CH⁶⁺ at a bond length of 0.5, lowest π state: a lower bound from the local energy, built term by term

An electron moves around two fixed nuclei on the z axis: A, of charge 6, at z = −0.25, and B, of charge 1, at z = 0.25. Its distances are a from A and b from B. E is the lowest level with angular momentum 1 about the z axis. In atomic units, without the constant Coulomb energy between A and B,
  H = −∇²/2 + V, with V = −6/a − 1/b.
A large variational calculation gives E ≈ −5.76462 (computed), and the continuum for this symmetry starts at 0. The task is to prove a lower bound without a basis set.

The configurations are |a − b| ≤ 0.5 ≤ a + b. Let c = (a² + b² − 0.25)/(2ab), the cosine of the angle between the directions to A and B. The lowest state is unique and has no nodes beyond those that its symmetry forces, so it is χ times a function of a and b, where χ = x + iy. As ∇²χ = 0, ∇²(χf) = χΔf, where Δf = ∇²f + 2∇χ·∇f/χ. Then
  |∇a|² = 1, |∇b|² = 1, ∇a·∇b = c, Δa = 4/a, Δb = 4/b.

The local energy of φ = χ exp(−S) is
  W = Hφ/φ = V + ΔS/2 − |∇S|²/2.
For any state ψ of this form, integration by parts gives ⟨ψ|H − W|ψ⟩ = ∫|∇ψ − ψ∇φ/φ|²/2 ≥ 0, so E ≥ inf W (Barta's inequality). Here S must be finite inside the region. It may have cusps, but no kink across a surface, which would add a delta function to W. W is concave in the coefficients of S, so optimizing them is a convex problem with one constraint for each configuration, and only a few constraints are active. Adding a multiple of f to S changes W at the rate Δf/2 − ∇S·∇f. It can raise the best bound by at most its coefficient times the sum of these rates, weighted by the active constraints' Lagrange multipliers. Limits are for ε → 0⁺. Where W diverges, the constraint is that its leading coefficient is not negative, and the rates are those of that coefficient. The rates use the printed coefficients. Multipliers and optimized values are only computed. The multipliers add up to 1, apart from those where W diverges, and negligible ones are left out. “Proved” means that W ≥ the bound, with its denominators cleared, was verified rigorously for all configurations by Bernstein subdivision. Proved bounds are rounded down, and the gaps and their percentages come from the bounds and E as printed.

Start with S = αa + βb, for which
  W = 2(α − 3)/a + (2β − 1)/b − α²/2 − β²/2 − αβc.
With β = 0.5 and α = 3, E ≥ −6.13 is proved, which leaves a gap of 0.37 to the computed E.
At the optimum, the active constraints are:
  (1) a = 1, b = 1.5 (on the axis, on the side of A): W = −α²/2 − αβ − β²/2 + 2α + 4β/3 − 20/3, multiplier 1
  (2) a = 0.5 + ε, b = ε (at B): εW → 2β − 1, multiplier 1.1
  (3) a = ε, b = 0.5 + ε (at A): εW → 2α − 6, multiplier 0.75
Constraint (1) lies on a = b − 0.5, where
  W = (2β − 1)/b − (α + β)²/2 + 4(α − 3)/(2b − 1).

Each new term comes from a scan of simple ones, with constants sized from the variational wave function. Every candidate in turn is added, with all the coefficients roughly optimized, and one is picked by how much of the gap it closes, with a penalty for a long Δf. The other candidates shown are sampled afterwards, favouring those that gain, but leaving out any that beat it or nearly tie. Pairs of the candidates shown are tried too, though some may be skipped. A pair is kept only if it looks clearly better than those tried that include the term picked and have no tiny coefficient. The search also tries dropping a term that it added earlier, or changing any constant in it. These tries are reported only when they are adopted.

Round 1. About 30 candidates are tried for a term γf, including these:
  f = (a − b)⁵, Δf = 20(a − b)⁴/a − 20(a − b)⁴/b + 40(1 − c)(a − b)³.
  f = ab/(a + b), Δf = −(ab − 8a⁴ − 8a³b − 8ab³ − 8b⁴)/(2ab(a + b)³).
  f = a², Δf = 10. It makes ε²W → −2γ² at a = 1/ε + 0.5, b = 1/ε, so γ = 0.
  f = ab/(1 + ab), Δf = −(1 − 20a² − ab − 20b² − 4a³b − 4ab³)/(4ab(1 + ab)³).
  f = (a − b)², Δf = 20 − 8a/b − 8b/a − 4c.
  f = a/(3 + b), Δf = 4/(a(3 + b)) − 4a/(b(3 + b)²) − 2c/(3 + b)² + 2a/(3 + b)³.
  f = ln(2.5 − a + b), Δf = −4/(a(2.5 − a + b)) + 4/(b(2.5 − a + b)) + 2(c − 1)/(2.5 − a + b)².
The rates are left out, because not all their weighted sums are reliable.
With all the coefficients optimized again:
  f | best γ | bound
  (a − b)⁵ | no gain (meaning under about 1% of what is left to gain)
  ab/(a + b) | 0.69 | −5.90
  ab/(1 + ab) | 0.47 | −6.06
  (a − b)² | −0.14 | −5.82
  a/(3 + b) | no gain
  ln(2.5 − a + b) | 1.6 | −5.80
Keep ln(2.5 − a + b), so that S = αa + βb + γ ln(2.5 − a + b).
With γ = 1.55, β = −0.23 and α = 3.56, E ≥ −5.805 is proved, which leaves a gap of 0.040.
At the optimum, the active constraints are:
  (1) a = 0.58, b = 0.8 (on the side of A): multiplier 0.85
  (2) a = 0.87, b = 0.51 (on the side of B): multiplier 0.15

Round 2. About 30 candidates are tried for a term δf, including these:
  f = ln(0.5 + a + b), Δf = (1 + 6a + 6b)/(ab(1 + 2a + 2b)).
  f = ln(1 + b), Δf = 4/(b(1 + b)) − 1/(1 + b)².
  f = b/(2 + a), Δf = 4/(b(2 + a)) − 4b/(a(2 + a)²) − 2c/(2 + a)² + 2b/(2 + a)³.
  f = ln(1 + a), Δf = 4/(a(1 + a)) − 1/(1 + a)².
  f = ab/(0.3 + ab), Δf = −15(3 − 60a² − 10ab − 60b² − 40a³b − 40ab³)/(2ab(3 + 10ab)³).
  f = a². It makes ε²W → −2δ² at a = 1/ε + 0.5, b = 1/ε, so δ = 0.
With all the coefficients optimized again:
  f | rates at (1), (2) | weighted sum | best δ | bound
  ln(0.5 + a + b) | −0.50, −0.52 | −0.50 | −0.068 | −5.769
  ln(1 + b) | −0.25, 0.43 | −0.15 | −0.12 | −5.787
  b/(2 + a) | −0.16, 0.32 | −0.088 | −0.25 | −5.783
  ln(1 + a) | −0.079, −0.66 | −0.17 | −0.11 | −5.787
  ab/(0.3 + ab) | −0.72, −0.64 | −0.71 | −0.045 | −5.783
Keep ln(0.5 + a + b), so that S = αa + βb + γ ln(2.5 − a + b) + δ ln(0.5 + a + b).
With δ = −0.068, γ = 1.53, β = −0.1897 and α = 3.5864, E ≥ −5.769 is proved, which leaves a gap of 0.0044.
At the optimum, the active constraints are:
  (1) a = 0.51, b = 0.73 (on the side of A): multiplier 0.73
  (2) a = 0.79, b = 0.44 (on the side of B): multiplier 0.14
  (3) a = 1/ε, b = 1/ε + 0.5 (far away, on the axis, on the side of A): W → −α²/2 − αβ − β²/2, multiplier 0.13

Round 3. About 25 candidates are tried for a term ηf, including these:
  f = a²/(2 + a²), Δf = 4(10 + a²)/(2 + a²)³.
  f = ln(2 + a), Δf = 4/(a(2 + a)) − 1/(2 + a)².
  f = ln(3 + b), Δf = 4/(b(3 + b)) − 1/(3 + b)².
  f = ln(0.8 + a − b), Δf = 4/(a(0.8 + a − b)) − 4/(b(0.8 + a − b)) + 2(c − 1)/(0.8 + a − b)².
  f = a/(0.3 + b), Δf = 4/(a(0.3 + b)) − 4a/(b(0.3 + b)²) − 2c/(0.3 + b)² + 2a/(0.3 + b)³.
  f = b/(2 + a).
  f = a². It makes ε²W → −2η² at a = 1/ε + 0.5, b = 1/ε, so η = 0.
With all the coefficients optimized again:
  f | rates at (1), (2), (3) | weighted sum | best η | bound
  a²/(2 + a²) | 0.49, −0.31, 0 | 0.31 | 0.0094 | −5.7662
  ln(2 + a) | 0.20, −0.31, 0 | 0.10 | 0.034 | −5.7668
  ln(3 + b) | 0.026, 0.47, 0 | 0.085 | 0.039 | −5.7671
  ln(0.8 + a − b) | −0.0047, −2.3, 0 | −0.33 | −0.0015 | −5.7684
  a/(0.3 + b) | 0.34, −3.0, 0 | −0.17 | −0.0025 | −5.7687
  b/(2 + a) | −0.059, 0.58, 0 | 0.038 | 0.061 | −5.7665
Keep a²/(2 + a²), so that S = αa + βb + γ ln(2.5 − a + b) + δ ln(0.5 + a + b) + ηa²/(2 + a²).
With η = 0.009, δ = −0.0713, γ = 1.54, β = −0.192 and α = 3.58796, E ≥ −5.7663 is proved, which leaves a gap of 0.0017.

So far, S = 3.58796a − 0.192b + 1.54 ln(2.5 − a + b) − 0.0713 ln(0.5 + a + b) + 0.009a²/(2 + a²)
gives E ≥ −5.7663. The gap is 0.46% of the first one, and 0.029% of the binding energy. Optimized, all the terms give −5.76625, and leaving out one that was added earlier would give:
  without ln(2.5 − a + b): −6.12
  without ln(0.5 + a + b): −5.797

The search went further. Those steps are left out, as each gained little or was not proved, but they did lead to a better bound. The best one proved is E ≥ −5.7659, which leaves a gap of 0.0013, and comes from
  S = 3.5847a − 0.18887b + 1.536 ln(2.5 − a + b) − 0.0745 ln(0.5 + a + b) + 0.008a²/(2 + a²) + 0.002a²/(0.5 + a²) + 0.003 ln(1 + a).